Charge transfer with four strictly correlated electrons on 7 sites of a square lattice

A finite lattice model has four electrons, at most one per site. The sites are A (0,0), B (0,1), C (2,0), D (2,1), E (3,1), F (2,2), G (2,3):

  A   C
  B   D E
      F
      G

The Coulomb pair energy 100/r is rounded to w = 100, 71, 50, 45, 35, 33, 32, 28 at squared distances r² = 1, 2, 4, 5, 8, 9, 10, 13. For 0 ≤ x ≤ 0.6 the mean occupations are ρ = A 0.3 + x, B 0.4, C 0.9 − x, D 0.6, E 1 − x, F 0.4 + x, G 0.4. A plan is a mixture of configurations (lists of occupied sites) with these means, and V(x) is the least mean repulsion of any plan.

The pair energies are
    B  C   D   E   F   G
A 100 50  45  32  35  28
B     45  50  33  45  35
C        100  71  50  33
D            100 100  50
E                 71  45
F                    100

Lower bounds. For a potential u on the sites, let c be the least of repulsion minus summed u over the 35 configurations. Averaging over a plan gives V(x) ≥ c + Σ u_i ρ_i(x), a line of slope u_A + u_F − u_C − u_E. Each u below is optimal at the stated x, and a configuration that attains c is in brackets.
1. At x = 0, u = (0, 6, 99, 164, 93, 80, 6) has c = 380 − 343 = 37 (ACDF) and Σuρ = 317.3 − 112x, so V ≥ 354.3 − 112x.
2. At x = 0.6, u = (11, 17, 10, 72, 13, 71, 0) has c = 375 − 171 = 204 (ABDF) and Σuρ = 103.7 + 59x, so V ≥ 307.7 + 59x.
3. Lines 1 and 2 cross at x ≈ 0.27, where u = (0, 7, 75, 141, 69, 127, 53) has c = 380 − 343 = 37 (ACDF) and Σuρ = 295.9 − 17x, so V ≥ 332.9 − 17x.
4. Lines 1 and 3 cross at x ≈ 0.23, where u = (0, 7, 99, 165, 93, 127, 53) has c = 380 − 391 = −11 (ACDF) and Σuρ = 355.9 − 65x, so V ≥ 344.9 − 65x.
5. Lines 2 and 3 cross at x ≈ 0.33, where u = (11, 17, 22, 87, 16, 74, 0) has c = 375 − 189 = 186 (ABDF) and Σuρ = 127.7 + 47x, so V ≥ 313.7 + 47x.

Upper bounds. At both ends, and wherever the highest line changes, a plan attains it:
x = 0: 0.3 CDEG + 0.2 ACEF + 0.2 BCDE + 0.2 BCEF + 0.1 ADEG costs 0.3·399 + 0.2·309 + 0.2·399 + 0.2·315 + 0.1·300 = 354.3.
Lines 1 and 4, x = 9.4/47 = 0.2: 0.4 BCEF + 0.3 ADEG + 0.2 ACDF + 0.1 CDEG costs 0.4·315 + 0.3·300 + 0.2·380 + 0.1·399 = 331.9.
Lines 4 and 3, x = 12/48 = 0.25: 0.4 BCEF + 0.35 ADEG + 0.2 ACDF + 0.05 CDFG costs 0.4·315 + 0.35·300 + 0.2·380 + 0.05·433 = 328.65.
Lines 3 and 5, x = 19.2/64 = 0.3: 0.4 BCEF + 0.3 ADEG + 0.2 ACDF + 0.1 ADFG costs 0.4·315 + 0.3·300 + 0.2·380 + 0.1·358 = 327.8.
Lines 5 and 2, x = 6/12 = 0.5: 0.3 ADFG + 0.2 ABDF + 0.2 ACEF + 0.2 BCEF + 0.1 ADEG costs 0.3·358 + 0.2·375 + 0.2·309 + 0.2·315 + 0.1·300 = 337.2.
x = 0.6: 0.4 ADFG + 0.2 ABDF + 0.2 ACEF + 0.1 ABEF + 0.1 BCEF costs 0.4·358 + 0.2·375 + 0.2·309 + 0.1·316 + 0.1·315 = 343.1.
Mixing neighbouring plans attains it in between, so V is exact throughout. Its greatest sag below its end-to-end chord is 20.98, and relative to that the largest gap was 21% with 2 lines and 9.6% with 3 or 4.

At a kink two potentials are optimal, so their difference stops a combination of counts n from fluctuating:
x | slope | in every optimal plan
0.2 | −112 → −65 | 47n(FG) + n(BD) = 48
0.25 | −65 → −17 | n(CDE) = 2
0.3 | −17 → 47 | 64n(A) + 63n(B) − n(D) = 63, and also n(AB) = 1
0.5 | 47 → 59 | 5n(D) + 4n(C) + n(EF) = 6, and also n(CD) = 1
For any bias b between −17 and 47, V(x) − bx is least at x = 0.3.